A ladder of bounds on the lowest ¹Σ⁺, ³Σ⁺ and ³Π levels of Be₂Li⁹⁺ (line, R = 0.5 bohr)

Two electrons move in the continuum around fixed nuclei: Be(1), Be(2) and Li lie on a line in that order, with spacing R, where R = 0.5. In atomic units Ĥ = h₁ + h₂ + 1/r₁₂, with h = −∇²/2 − 4/r_Be(1) − 4/r_Be(2) − 3/r_Li. Energies omit the nuclear repulsion, 12/0.5 + 16/0.5 + 12/1 = 68. The point group is C∞v, of whose rotations about the z axis only multiples of 45° are used to sort the states. In each of the sectors ¹Σ⁺ (totally symmetric), ³Σ⁺ and ³Π (transforming like x), the levels are E₀ ≤ E₁ ≤ …, with each multiplet counted once. Enclose E₀.

Bounds are rounded outwards (lower ones and ρ down, upper ones up). Percentage gaps come from the printed numbers.

The simplest bound unites the centres. With the hydrogen-like g_A = −∇²/2 − 11/r_A, h = (4/11)g_Be(1) + (4/11)g_Be(2) + (3/11)g_Li, so dropping the repulsion and filling each g's shells gives at least −121 for singlets (1s²) and −75.625 for triplets (1s 2s). The states of h below −2.89 are counted by the eigenvalues above 1 of its Birman–Schwinger kernel. Expanding that in 1950 Sturmians, with a bound on the rest, shows that eigenvalue number 31 is at most 0.956, so there are only 30: 10×σ + 6×π + 3×δ + φ. Gaussian orbitals |i⟩ approximate those, and 5×σ + 3×π + δ more allow for correlation. Bounds on their residuals prove h ≥ Σ eᵢ|i⟩⟨i| − 2.89(1 − P), where P projects on all 43. These are the main ones used below, with their radius about the centre of charge, their mean inverse distance from each kind of centre (which shows where they sit) and their e:

orbital | √⟨r²⟩ | ⟨1/r_Be(1)⟩ | ⟨1/r_Be(2)⟩ | ⟨1/r_Li⟩ | e
1σ | 0.395 | 2.67 | 3.99 | 1.84 | −22.371
2σ | 0.583 | 3.08 | 2.21 | 2.29 | −16.207
3σ | 0.760 | 1.73 | 2.39 | 2.43 | −10.877
1π | 0.726 | 1.49 | 1.77 | 1.33 | −10.434
4σ | 1.0 | 1.38 | 1.25 | 1.22 | −7.885
2π | 1.1 | 1.19 | 1.16 | 1.18 | −6.745
5σ | 1.3 | 1.16 | 1.03 | 0.99 | −6.522
3π | 1.5 | 0.82 | 0.93 | 0.77 | −5.287

¹Σ⁺ has 15·16/2 (σ⊗σ) + 9·10/2 (π⊗π) + 4·5/2 (δ⊗δ) + 1·2/2 (φ⊗φ) = 176 configurations. ³Σ⁺ has 15·14/2 (σ⊗σ) + 9·8/2 (π⊗π) + 4·3/2 (δ⊗δ) = 147 configurations. ³Π has 15·9 (σ⊗π) + 9·4 (π⊗δ) + 4·1 (δ⊗φ) = 175 configurations. Without repulsion a configuration has its bare energy, the sum of its e. A state with an electron outside P is only known to lie above −22.371 − 2.89 = −25.261, a ceiling on every bound from these orbitals. Bazley's projection restores part of the repulsion: by Cauchy–Schwarz, 1/r₁₂ is at least the operator that is (Q r₁₂ Q)⁻¹ on a set Q of configurations and 0 elsewhere, so that replacement lowers every level.

Alone in Q, a configuration is lifted by 1/⟨r₁₂⟩, which is less than its true ⟨1/r₁₂⟩, while the others stay at their bare energies. The lowest few are:

sector | configuration | bare | ⟨r₁₂⟩ | bare + 1/⟨r₁₂⟩ | ⟨1/r₁₂⟩
¹Σ⁺ | (1σ)² | −22.371 − 22.371 = −44.742 | 0.5016 | −42.75 | 2.65
¹Σ⁺ | 1σ 2σ | −22.371 − 16.207 = −38.578 | 0.5221 | −36.66 | 2.54
¹Σ⁺ | 1σ 3σ | −22.371 − 10.877 = −33.248 | 0.7659 | −31.94 | 2.04
¹Σ⁺ | (2σ)² | −16.207 − 16.207 = −32.414 | 0.7309 | −31.05 | 2.01
³Σ⁺ | 1σ 2σ | −22.371 − 16.207 = −38.578 | 0.7587 | −37.26 | 1.52
³Σ⁺ | 1σ 3σ | −22.371 − 10.877 = −33.248 | 0.8118 | −32.02 | 1.44
³Σ⁺ | 1σ 4σ | −22.371 − 7.885 = −30.256 | 1.011 | −29.27 | 1.15
³Σ⁺ | 1σ 5σ | −22.371 − 6.522 = −28.893 | 1.275 | −28.11 | 0.938
³Π | 1σ 1π | −22.371 − 10.434 = −32.805 | 0.8082 | −31.57 | 1.45
³Π | 1σ 2π | −22.371 − 6.745 = −29.116 | 1.051 | −28.16 | 1.12
³Π | 1σ 3π | −22.371 − 5.287 = −27.658 | 1.499 | −26.99 | 0.828
³Π | 2σ 1π | −16.207 − 10.434 = −26.641 | 0.8724 | −25.49 | 1.34

With Q made of all configurations of the lowest orbitals (27 s in all), each sector's first two levels are bounded as follows:

orbitals | size of Q in ¹Σ⁺ | E₀ ≥ | E₁ ≥ | size of Q in ³Σ⁺ | E₀ ≥ | E₁ ≥ | size of Q in ³Π | E₀ ≥ | E₁ ≥
1 | 1 | −42.749 | −38.578 | 0 | −38.578 | −33.248 | 0 | −32.805 | −29.116
2 | 3 | −42.679 | −36.663 | 1 | −37.261 | −33.248 | 0 | −32.805 | −29.116
3 | 6 | −42.590 | −36.627 | 3 | −37.194 | −32.007 | 0 | −32.805 | −29.116
5 | 7 | −42.572 | −36.627 | 3 | −37.194 | −32.007 | 3 | −31.556 | −29.116
8 | 13 | −42.558 | −36.587 | 7 | −37.190 | −31.999 | 8 | −31.535 | −28.159
13 | 22 | −42.543 | −36.539 | 13 | −37.172 | −31.987 | 18 | −31.496 | −28.154
18 | 47 | −42.524 | −36.526 | 34 | −37.166 | −31.957 | 36 | −31.492 | −28.147
30 | 83 | −42.511 | −36.508 | 63 | −37.158 | −31.947 | 81 | −31.477 | −28.114
36 | 121 | −42.480 | −36.417 | 97 | −37.136 | −31.909 | 123 | −31.468 | −28.065
43 | 176 | −42.352 | −36.303 | 147 | −37.101 | −31.855 | 175 | −31.411 | −28.058

For a normalized ψ of K symmetrized correlated Gaussians, λ = ⟨Ĥ⟩ is an upper bound and r = (Ĥ − λ)ψ is the residual. If λ < ρ ≤ E₁, then (Ĥ − E₀)(Ĥ − ρ) ≥ 0, which gives Temple's E₀ ≥ λ − ‖r‖²/(ρ − λ). Even with half its kinetic energy, h is certified to stay above −32. So with T the electrons' kinetic energy and any s > 0, Ĥ + c ≥ (T + s)/2 for c = 64 + s/2. Dividing the product by Ĥ + c discounts the residual's short wavelengths, and gives the weighted bound E₀ ≥ λ − μ(ρ + c)/(ρ − λ) for a certified μ ≥ 2⟨r|(T + s)⁻¹|r⟩. Both norms are rounded up far enough to cover the rounding of λ.

¹Σ⁺ has ρ = −36.31, s = 10 and c = 69:

K | λ | ‖r‖² | μ | Temple's bound | weighted bound | seconds
4 | −41.525 | 146 | 1.16 | −69.6 | −48.797 | 0.1
8 | −41.988 | 123 | 0.426 | −63.7 | −44.441 | 0.2
16 | −42.136 | 63.9 | 0.117 | −53.2 | −42.793 | 0.5
32 | −42.176 | 36.5 | 0.0266 | −48.40 | −42.325 | 1.0
64 | −42.1858 | 18.1 | 0.00303 | −45.27 | −42.2027 | 2.8
128 | −42.18680 | 5.94 | 0.000237 | −43.20 | −42.18812 | 8.8
256 | −42.186873 | 2.08 | 2.00×10⁻⁵ | −42.541 | −42.186985 | 30

In the last row ρ − λ = 5.876873, so the weighted bound subtracts 2.00×10⁻⁵·32.69/5.876873 ≤ 0.000112.

³Σ⁺ has ρ = −31.86, s = 10 and c = 69:

K | λ | ‖r‖² | μ | Temple's bound | weighted bound | seconds
4 | −36.211 | 181 | 1.54 | −77.9 | −49.357 | 0.1
8 | −36.784 | 130 | 0.557 | −63.2 | −40.986 | 0.2
16 | −36.998 | 81.9 | 0.144 | −53.0 | −38.039 | 0.5
32 | −37.052 | 38.7 | 0.0282 | −44.51 | −37.254 | 0.9
64 | −37.0624 | 18.5 | 0.00329 | −40.62 | −37.0859 | 2.6
128 | −37.06355 | 6.52 | 0.000283 | −38.32 | −37.06557 | 7.9
256 | −37.063643 | 2.52 | 3.08×10⁻⁵ | −37.548 | −37.063863 | 30

In the last row ρ − λ = 5.203643, so the weighted bound subtracts 3.08×10⁻⁵·37.14/5.203643 ≤ 0.000220.

³Π has ρ = −28.058, s = 20 and c = 74 (its Gaussians also reach ³Φ, which Bazley's bound puts above −25.373):

K | λ | ‖r‖² | μ | Temple's bound | weighted bound | seconds
4 | −30.958 | 93.7 | 0.616 | −63.3 | −40.717 | 0.1
8 | −31.239 | 61.0 | 0.191 | −50.5 | −33.998 | 0.3
16 | −31.346 | 35.5 | 0.0554 | −42.2 | −32.121 | 0.7
32 | −31.374 | 20.6 | 0.0114 | −37.59 | −31.532 | 1.7
64 | −31.3789 | 9.59 | 0.00210 | −34.27 | −31.4080 | 4.1
128 | −31.37972 | 3.64 | 0.000395 | −32.48 | −31.38519 | 13
256 | −31.37985 | 1.60 | 9.29×10⁻⁵ | −31.862 | −31.38114 | 45

In the last row ρ − λ = 3.32185, so the weighted bound subtracts 9.29×10⁻⁵·45.942/3.32185 ≤ 0.00129.

Here are the lower bounds together. In brackets is each one's gap to the best upper bound, relative to the ionization energy (the ion's ground energy, from a separate trial function, less this level's upper bound: −22.360 + 42.186 = 19.826 for ¹Σ⁺, −22.360 + 37.063 = 14.703 for ³Σ⁺, −22.360 + 31.379 = 9.019 for ³Π).

method | ¹Σ⁺ | ³Σ⁺ | ³Π
united centres | −121 (398%) | −75.625 (262%) | −75.625 (491%)
bare | −44.742 (13%) | −38.578 (10%) | −32.805 (16%)
Bazley, one configuration | −42.749 (2.8%) | −37.261 (1.3%) | −31.568 (2.1%)
Bazley, 43 orbitals | −42.352 (0.83%) | −37.101 (0.25%) | −31.411 (0.35%)
Temple | −42.541 (1.8%) | −37.548 (3.3%) | −31.862 (5.3%)
weighted | −42.186985 (0.00056%) | −37.063863 (0.0015%) | −31.38114 (0.014%)
E₀ ∈ | [−42.186985, −42.186873] | [−37.063863, −37.063643] | [−31.38114, −31.37985]

³Σ⁺ − ¹Σ⁺ is in [5.123010, 5.123342], and the first row whose bound on ³Σ⁺ proves that order is "bare". ³Π − ¹Σ⁺ is in [10.805733, 10.807135], and the first row whose bound on ³Π proves that order is "bare". Adding 68 for the centres puts ¹Σ⁺ above 25.813, at least 41.813 above separated ground-state Be³⁺ + Be³⁺ + Li³⁺ (−8 − 8 = −16). Adding 68 for the centres puts ³Σ⁺ above 30.936, at least 46.936 above separated ground-state Be³⁺ + Be³⁺ + Li³⁺. The lowest triplet is ³Σ⁺, as the same methods give ³Π ≥ −31.38114, ³Δ ≥ −27.262, ³Φ ≥ −25.373 and at least −25.261 in every other sector. The last trial functions have these means, which are not bounds (Σ runs over the electrons, and equivalent centres are averaged):

state | kinetic energy | r₁₂ | 1/r₁₂ | Σ1/r_Be(1) | Σ1/r_Be(2) | Σ1/r_Li
¹Σ⁺ | 18.314 | 0.541 | 2.421 | 5.351 | 7.611 | 3.691
³Σ⁺ | 20.893 | 0.783 | 1.469 | 5.686 | 6.044 | 4.170
³Π | 15.516 | 0.848 | 1.379 | 4.107 | 5.613 | 3.132